A one-dimensional cluster A₂BC with contact forces

The real line holds two bosons A of mass 1, one particle B of mass 1 and one particle C of mass 3. H = Σpᵢ²/2mᵢ + Σgᵢⱼδ(xᵢ − xⱼ) over six pairs (ħ = 1), where g(AA) = 1, g(AB) = 0, g(AC) = −1 and g(BC) = −4. Is A₂BC stable, and where is the bottom E of its spectrum?

Decimal bounds, including those on the margin of stability, are rounded outwards (lower ones down, upper ones up). Percentages come from the printed bounds.

A pair of reduced mass μ has the cusp exp(−κ|x|), with κ = −μg: κ(AA) = −1 × 1/2 = −1/2, κ(AB) = 0 × 1/2 = 0, κ(AC) = 1 × 3/4 = 3/4 and κ(BC) = 4 × 3/4 = 3. So AC is bound at −½ × 3/4 × 1 = −3/8 and BC is bound at −½ × 3 × 4 = −6.

Hall–Post: the internal kinetic energy is the sum of the pairs' relative ones with weights (mᵢ + mⱼ)/6, and each weight divides that pair's energy. Dropping the AA repulsion leaves E ≥ −2 × (3/8)/(2/3) − 6/(2/3) = −81/8 = −10.1250.

Barta: E is at least the least Hψ/ψ of any positive ψ. The product ψ of the six cusps cancels every δ, and decays in each gap at the rate a = Σκ of the pairs spanning it. With vᵢ = −∂ᵢ ln ψ/mᵢ, the six orderings up to reflection have
ordering | a | v | Hψ/ψ = −Σ½mv² | probability
AABC | 1/4, 3/2, 9/2 | −1/4, −5/4, −3, 3/2 | −1/32 − 25/32 − 9/2 − 27/8 = −139/16 | 1/12
AACB | 1/4, 3/2, 3 | −1/4, −5/4, −1/2, 3 | −1/32 − 25/32 − 3/8 − 9/2 = −91/16 | 1/8
ABAC | 1/4, 13/4, 9/2 | −1/4, −3, −5/4, 3/2 | −1/32 − 9/2 − 25/32 − 27/8 = −139/16 | 1/26
ABCA | 1/4, 13/4, 1/4 | −1/4, −3, 1, 1/4 | −1/32 − 9/2 − 3/2 − 1/32 = −97/16 | 9/13
ACAB | 1/4, 13/4, 3 | −1/4, −1, 1/4, 3 | −1/32 − 3/2 − 1/32 − 9/2 = −97/16 | 3/52
BAAC | 3, 13/4, 9/2 | −3, −1/4, −5/4, 3/2 | −9/2 − 1/32 − 25/32 − 27/8 = −139/16 | 1/312
The least value, in AABC, ABAC and BAAC, proves E ≥ −139/16 = −8.6875. The probabilities go as 1/Πa, and averaging gives E ≤ −203/32 ≤ −6.3437.

The v need not be a gradient. Squaring ∂ᵢ + mᵢvᵢ proves E ≥ −max Σ½mv² whenever the separation speeds of two neighbours, before and after their exchange, add up to at least −2g: −2 for AA, 0 for AB, 2 for AC and 8 for BC. The optimum rounds to this, with v reversed and negated in mirror images.
ordering | v | Σ½mv²
AABC | 0, −0.92, −2.79, 1.23 | 6.5846
AACB | −0.02, −1.02, −0.74, 3.24 | 6.5906
ABAC | −0.36, −2.7, −0.83, 1.3 | 6.58925
ABCA | −0.69, −3.04, 0.96, 0.83 | 6.5857
ACAB | −0.53, −1.05, 0.67, 3.02 | 6.57885
BAAC | −2.54, −0.2, −1.2, 1.32 | 6.5794
In ABCA, for instance, AB has −2.35 + 2.35 = 0 with BACA, BC has 4 + 4 = 8 with ACBA and CA has −0.13 + 2.13 = 2 with ABAC. Hence E ≥ −6.5906.

For an upper bound, let the rate in a gap depend freely on the two groups that it separates: a = 0.51 for A–ABC, 3.2 for B–A₂C, 4.1 for C–A₂B, 1.4 for A₂–BC and 3.5 for AB–AC.
ordering | probability | v | Σ½mv² | contacts Σga
AABC | 0.1545 | −0.51, −0.89, −2.7, 41/30 | 6.973 | 0.51 − 16.4 = −15.89
AACB | 0.1979 | −0.51, −0.89, −0.6, 3.2 | 6.186 | 0.51 − 1.4 − 12.8 = −13.69
ABAC | 0.0618 | −0.51, −2.99, −0.6, 41/30 | 7.582 | −4.1
ABCA | 0.4968 | −0.51, −2.99, 299/300, 0.51 | 6.220 | −14 − 0.51 = −14.51
ACAB | 0.0792 | −0.51, −299/300, 0.3, 3.2 | 6.785 | −0.51 − 3.5 = −4.01
BAAC | 0.0098 | −3.2, −0.3, −0.6, 41/30 | 8.147 | 3.5 − 4.1 = −0.6
The unrounded entries give E ≤ −6.4717, and sums of 3, 8 and 24 such functions, with identical particles told apart and then symmetrized, give −6.4799, −6.4999 and −6.5069 (1.3 s).

Against E ≤ −6.5069, relative gaps are 56% for Hall–Post, 34% for Barta and 1.2% for the unrounded v, whose bound is −6.5865 (20 ms). Dropping the AA repulsion lowers that to −6.805. Uncertified, the optimum's multipliers (and the trial state) give probability 0.333 (0.446) to ABCA, 0.272 (0.220) to AACB and 0.238 (0.178) to AABC, the trial state's three likeliest orderings, while ⟨δ⟩ is 0.03 (0.17) for AA, 0.47 (0.50) for AB, 0.60 (0.59) for AC and 3.00 (3.01) for BC.

The same bound on the fragments gives thresholds of at least −6.3984 for A + ABC, −6 for A₂ + BC, at least −0.5770 for B + A₂C, −3/8 for AB + AC and 0 for C + A₂B. So A₂BC is stable, by at least 0.1085, or about 1.7% of |E|.